⁸¹Ga in the f5/2–p3/2–p1/2–g9/2 shell model with a contact force, spin 1/2

⁸¹Ga is modelled as three protons outside an inert ⁷⁸Ni core, in the finite basis of the orbits 0f5/2, 1p3/2, 1p1/2 and 0g9/2 at ε = 0, 1.1, 2.5 and 4 MeV. They interact only through the contact force −C b³ δ(r₁ − r₂), for oscillator orbitals of length b, with C = 60 MeV. Bound E, the lowest of the 10 levels with spin I = 1/2 and either parity.

Bounds are rounded outwards (lower ones down, upper ones up). Gaps come from the printed numbers, and each set of other percentages is rounded to sum to 100%, counting any unlisted rest.

Some diagonal elements of the interaction V, in MeV:
f5/2–f5/2, J = 0, 2, 4: −2.19, −0.50, −0.21
f5/2–p3/2, J = 1…4: 0, −0.14, 0, −0.47
f5/2–p1/2, J = 2, 3: −0.49, 0
p3/2–p3/2, J = 0, 2: −2.16, −0.43
p3/2–p1/2, J = 1, 2: 0, −0.86
p1/2–p1/2, J = 0: −1.08
Between J = 0 pairs in f5/2, p3/2, p1/2, g9/2, V ≈ [−2.19, −1.01, −0.71, −2.35; −1.01, −2.16, −1.53, −1.21; −0.71, −1.53, −1.08, −0.85; −2.35, −1.21, −0.85, −2.87].

Average over all determinants of (f5/2)³. Pair counts times means of the unrounded V are 3·(−0.438) for f5/2–f5/2. With Σε = 0, this centroid, taken without regard to spin, is −1.31.

H is the sum over 3 pairs of V + (ε₁ + ε₂)/2, whose lowest eigenvalues are at least −4.561 (J = 0⁺), −0.911 (J = 2⁺), −0.799 (J = 0⁺) and −0.331 (J = 4⁺). So E ≥ 3·(−4.561) ≥ −13.69. By Sasaki's bound one pair state holds at most (3 − 1)/2 = one pair, so filling the multiplets gives E ≥ 1·(−4.561) + 2·(−0.911) ≥ −6.39.

Minimizing ⟨H⟩ over two-body density matrices that obey necessary conditions gives a lower bound. Coupled to good angular momentum, the matrix has 65 entries, with ⟨I²⟩ = 3/4. D, Q and G require ⟨O†O⟩ ≥ 0 for O = aa, a†a† and a†a, and T1 and T2 require ⟨O†O + OO†⟩ ≥ 0 for a†a†a† and a†a†a, in blocks labelled by the rank and parity of O. Where a row's optimum clearly violates a block not yet imposed, one is named.
conditions | blocks, largest size | E ≥ | gap | violated eigenvalue | time
D | 13, 6 | −10.39 | 146% | G(1⁺): −0.19 | 30 ms
DQ | 26, 6 | −10.39 | 146% | G(1⁺): −0.19 | 50 ms
DG | 29, 9 | −5.44 | 65% | T2(1/2⁻): −0.0096 | 70 ms
DQG | 42, 9 | −5.44 | 65% | T2(1/2⁻): −0.0096 | 60 ms
+T1 | 63, 16 | −5.44 | 65% | T2(1/2⁻): −0.0096 | 0.2 s
+T2 | 88, 50 | −5.40 | 65% | – | 1 s
From above, diagonalization in the better parity sector (87 states, 40 ms) gives −1.41. So −5.40 ≤ E ≤ −1.41 MeV, with the lower bound from the +T2 row, whose own certificate isn't printed. Gaps to that upper bound are shares of 6.17 MeV, the depth of V's lowest eigenvalue.

In the trial state, the DQG certificate's squares make up its gap of 4.03 MeV (G 99%, D 1%). Of its 16 G blocks, these matter most. Listed, from unrounded values, are the lowest eigenvalue at the DQ optimum, the MeV lost if the block is dropped, its squares' value in the trial state, and the main transitions in its leading square.
block | eigenvalue | loss | value | transitions
(1⁺) | −0.19 | 0.43 | 0.97 | 54% g9/2→g9/2, 28% f5/2→f5/2, 7% p1/2→p1/2
(3⁺) | −0.19 | 0.22 | 0.22 | 96% g9/2→g9/2
(2⁻) | −0.08 | 0.031 | 0.004 | 93% g9/2→f5/2, 7% f5/2→g9/2
(3⁻) | −0.05 | 0.0068 | 0.002 | 47% g9/2→f5/2, 41% g9/2→p3/2, 9% p3/2→g9/2
(5⁻) | −0.04 | 0.0055 | 0.19 | 62% g9/2→f5/2, 19% g9/2→p1/2, 9% p1/2→g9/2

The orbits' occupations (uncertified), and the number of pairs in the fullest J = 0 state:
optimum | f5/2 | p3/2 | p1/2 | g9/2 | pairs
DQ | 1.42 | 0.76 | 0.26 | 0.55 | 2.47
DQG | 2.09 | 0.51 | 0.12 | 0.28 | 1.36
+T1 | 2.09 | 0.51 | 0.12 | 0.28 | 1.36
+T2 | 2.08 | 0.52 | 0.12 | 0.28 | 1.36
diagonalization | 1.49 | 0.35 | 0.99 | 0.17 | 0.99

The lowest level of each of these spins, with the same H, has these two lower bounds and upper bound:
I | DQG | +T2 | E ≤
1/2 | −5.44 | −5.40 | −1.41
3/2 | −5.30 | −5.20 | −2.66
5/2 | −5.04 | −4.83 | −3.45
7/2 | −4.55 | −4.26 | −0.12
9/2 | −3.83 | −3.46 | −0.98
11/2 | −2.92 | −2.44 | 0.10
13/2 | −1.70 | −1.21 | 2.40
These figures can't order I = 1/2, 3/2, 7/2 or 9/2 against I = 5/2. Above the I = 5/2 level, I = 11/2 lies at 1.01 to 4.93 and I = 13/2 lies at 2.24 to 7.23 MeV.